Spin-3/2 Ising model on the ABC-stacked triangular lattice, with J₁, J₂ and D

The infinite ABC-stacked triangular lattice consists of the integer points (x, y, z) with x − y ≡ z mod 3, with metric R² = x² + xy + y² + 4z². Each site has a doubled spin S = ±1 or ±3, and H = Σ J SᵢSⱼ + Σ D Sᵢ², counting each pair once, with couplings labelled by symmetry class.

class | R² | example | pairs per site
1 | 3 | (0,0,0) to (1,1,0) | 3
2 | 5 | (0,0,0) to (1,0,1) | 3

Bound the ground-state energy per site, E₀, for (J₁, J₂, D) = (3, 1, 1), (2, 1, 4), (3, −1, −1) and (3, 1, 3).

With spatial averages Q = ⟨S²⟩ and C = ⟨SᵢSⱼ⟩, the energy per site is E = 3J₁C₁ + 3J₂C₂ + DQ. An inequality that holds in every state of a small cluster can be averaged over all the cluster's symmetry images. That makes it a linear constraint on these moments in any configuration, periodic or not. Below, a, b, c, … are the values on a cluster's sites, in order, and brackets give the classes of their pairs. Each step adds a constraint that the last optimum violates, and minimizes E again. The steps were picked from a wider search, with the final certificate known.

For (3, 1, 1), E = Q + 9C₁ + 3C₂. Term by term, E ≥ −107 at the moments (Q, C₁, C₂) = (1, −9, −9).
On the pair a (0,0,0), b (1,1,0) [in class 1], ⟨(a+b)²⟩ = 2Q + 2C₁, so L₁ = Q + C₁ ≥ 0. It was −8 at the last optimum; now linear programming gives E ≥ −99 at (9, −9, −9).
On the equilateral triangle a (2,−1,0), b (0,0,0), c (1,1,0) [all pairs in class 1], ⟨(a+b+c)²⟩ = 3Q + 6C₁ ≥ 1, as the sum is odd, so L₂ = −1 + 3Q + 6C₁ ≥ 0. It was −28; now E ≥ −57 at (9, −13/3, −9).
On (0,0,0), (1,1,0), (1,0,1) [ab in class 1; ac, bc in 2], (a+b+c)² ≥ 1 gives L₃ = −1 + 3Q + 2C₁ + 4C₂ ≥ 0. It was −56/3; now E ≥ −43 at (9, −13/3, −13/3).
On the sites of L₂, ab + ac + bc ≥ −9 in all 4³ states, so L₄ = 3 + C₁ ≥ 0. It was −4/3; now E ≥ −33 at (9, −3, −5).
On the sites of L₃, ab + ac + bc ≥ −9 in all 4³ states, so L₅ = 9 + C₁ + 2C₂ ≥ 0. It was −4; now E ≥ −89/3 at (19/3, −3, −3).
On the tetrahedron a (2,−1,0), b (0,0,0), c (1,1,0), d (1,0,1) [ab, ac, bc in 1; ad, bd, cd in 2], ⟨(a+b+c+d)²⟩ = 4Q + 6C₁ + 6C₂, so L₆ = 2Q + 3C₁ + 3C₂ ≥ 0. It was −16/3; now E ≥ −27 at (9, −3, −3).
The certificate is E + 27 = 6L₄ + L₆ + (9 − Q), in which no term is negative. From above, a search of periodic cells suggests S = −3 where y ≡ 0 mod 2; otherwise S = +3 (2-site cell). Per cell SᵢSⱼ sums to −18 over 6 and −18 over 6 pairs, which matches the optimum, so E₀ = −27.
Relative to the ordering energy (a uniformly random configuration’s energy minus this one’s), 5 + 27 = 32, the gap went 250%, 225%, 94%, 50%, 19%, 8.3%, 0, and dropping one constraint reopens it to 25% (L₄) or 8.3% (L₆). For general couplings the multipliers are 3J₁ − 3J₂ on L₄, J₂ on L₆ and 2J₂ − D on (9 − Q). Varying J₂ alone, the proof holds for 1/2 ≤ J₂ ≤ 3.

For (2, 1, 4), E = 4Q + 6C₁ + 3C₂. With L₁ to L₆, E ≥ 1 at (1, −1/3, −1/3).
The certificate is E − 1 = (1/2)L₂ + L₆ + (1/2)(−1 + Q). Take S = −1 where y ≡ 0 mod 2; otherwise S = +1 (2-site cell). Per cell SᵢSⱼ sums to −2 over 6 and −2 over 6 pairs, which matches the optimum, so E₀ = 1.
Relative to the ordering energy, 20 − 1 = 19, dropping one constraint reopens the gap to 21% (L₂) or 14% (L₆). As C₂ = −1/3 − (1/6)L₂ + (1/3)L₆ − (1/6)(−1 + Q), any configuration within ε of E₀ has −1/3 − (1/3)ε ≤ C₂ ≤ −1/3 + (1/3)ε.

For (3, −1, −1), E = −Q + 9C₁ − 3C₂. With L₁ to L₆, E ≥ −63 at (9, −3, 9).
On the sites of L₃, (a+b−c)² ≥ 1 gives L₇ = −1 + 3Q + 2C₁ − 4C₂ ≥ 0. It was −16; now E ≥ −51 at (9, −3, 5).
On the sites of L₆, ⟨(a+b+c−d)²⟩ = 4Q + 6C₁ − 6C₂, so L₈ = 2Q + 3C₁ − 3C₂ ≥ 0. It was −6; now E ≥ −45 at (9, −3, 3).
The certificate is E + 45 = 6L₄ + L₈ + 3(9 − Q). Take S = −3 where x + z ≡ 0 mod 2; otherwise S = +3 (2-site cell). Per cell SᵢSⱼ sums to −18 over 6 and 18 over 6 pairs, which matches the optimum, so E₀ = −45.
Relative to the ordering energy, −5 + 45 = 40, the gap went 45%, 15%, 0, and dropping one constraint reopens it to 20% (L₄) or 15% (L₈). For general couplings the multipliers are 3J₁ + 3J₂ on L₄, −J₂ on L₈ and −2J₂ − D on (9 − Q). Varying D alone, the proof holds for D ≤ 2.

For (3, 1, 3), E = 3Q + 9C₁ + 3C₂. With L₁ to L₈, E ≥ −35/3 at (19/3, −3, −11/9).
On the tetrahedron a (2,−1,0), b (0,0,0), c (1,1,0), d (1,0,1), add these lines, whose means follow the arrows:
  3(a² + b² + c²) + d² → 10Q
  6(ab + ac + bc) → 18C₁
  4(ad + bd + cd) → 12C₂
Over 4⁴ states the least sum is 0, so L₉ = 5Q + 9C₁ + 6C₂ ≥ 0. It was −8/3; now E ≥ −31/3 at (19/3, −3, −7/9).
On a cluster of 6 sites, optimized weights (not listed), checked on all 4⁶ states, give L₁₀ = 27 + 55Q + 114C₁ + 44C₂ ≥ 0. It was −8/9; now E ≥ −567/55 at (351/55, −3, −9/11).
The certificate is E + 567/55 = (351/110)L₄ + (3/10)L₉ + (3/110)L₁₀. Take S = −1 where y + 5z ≡ 0, 2 mod 10; S = +1 for 5, 7; S = −3 for 3, 6, 9; otherwise S = +3 (10-site cell). Per cell SᵢSⱼ sums to −82 over 30 and −22 over 30 pairs, and the moments are (29/5, −41/15, −11/15), so −567/55 ≤ E₀ ≤ −47/5. The gap, (351/110)·(4/15) + (3/110)·(32/15) = 10/11, comes from L₄ = 4/15 and L₁₀ = 32/15. The search did not close it.
Relative to the ordering energy, 15 + 47/5 = 122/5, the gap went 9.3%, 3.8%, 3.7%, and dropping one constraint widens it to 18% (L₄), 6.0% (L₉) or 3.8% (L₁₀). The simpler choice of S = −3 where y ≡ 0 mod 2; otherwise S = +3 (2-site cell) has moments (9, −3, −3), so the certificate's nonzero term is L₁₀ = 48, and it lies (3/110)·48 = 72/55 above the lower bound.

The searches whose results were kept took 2 s.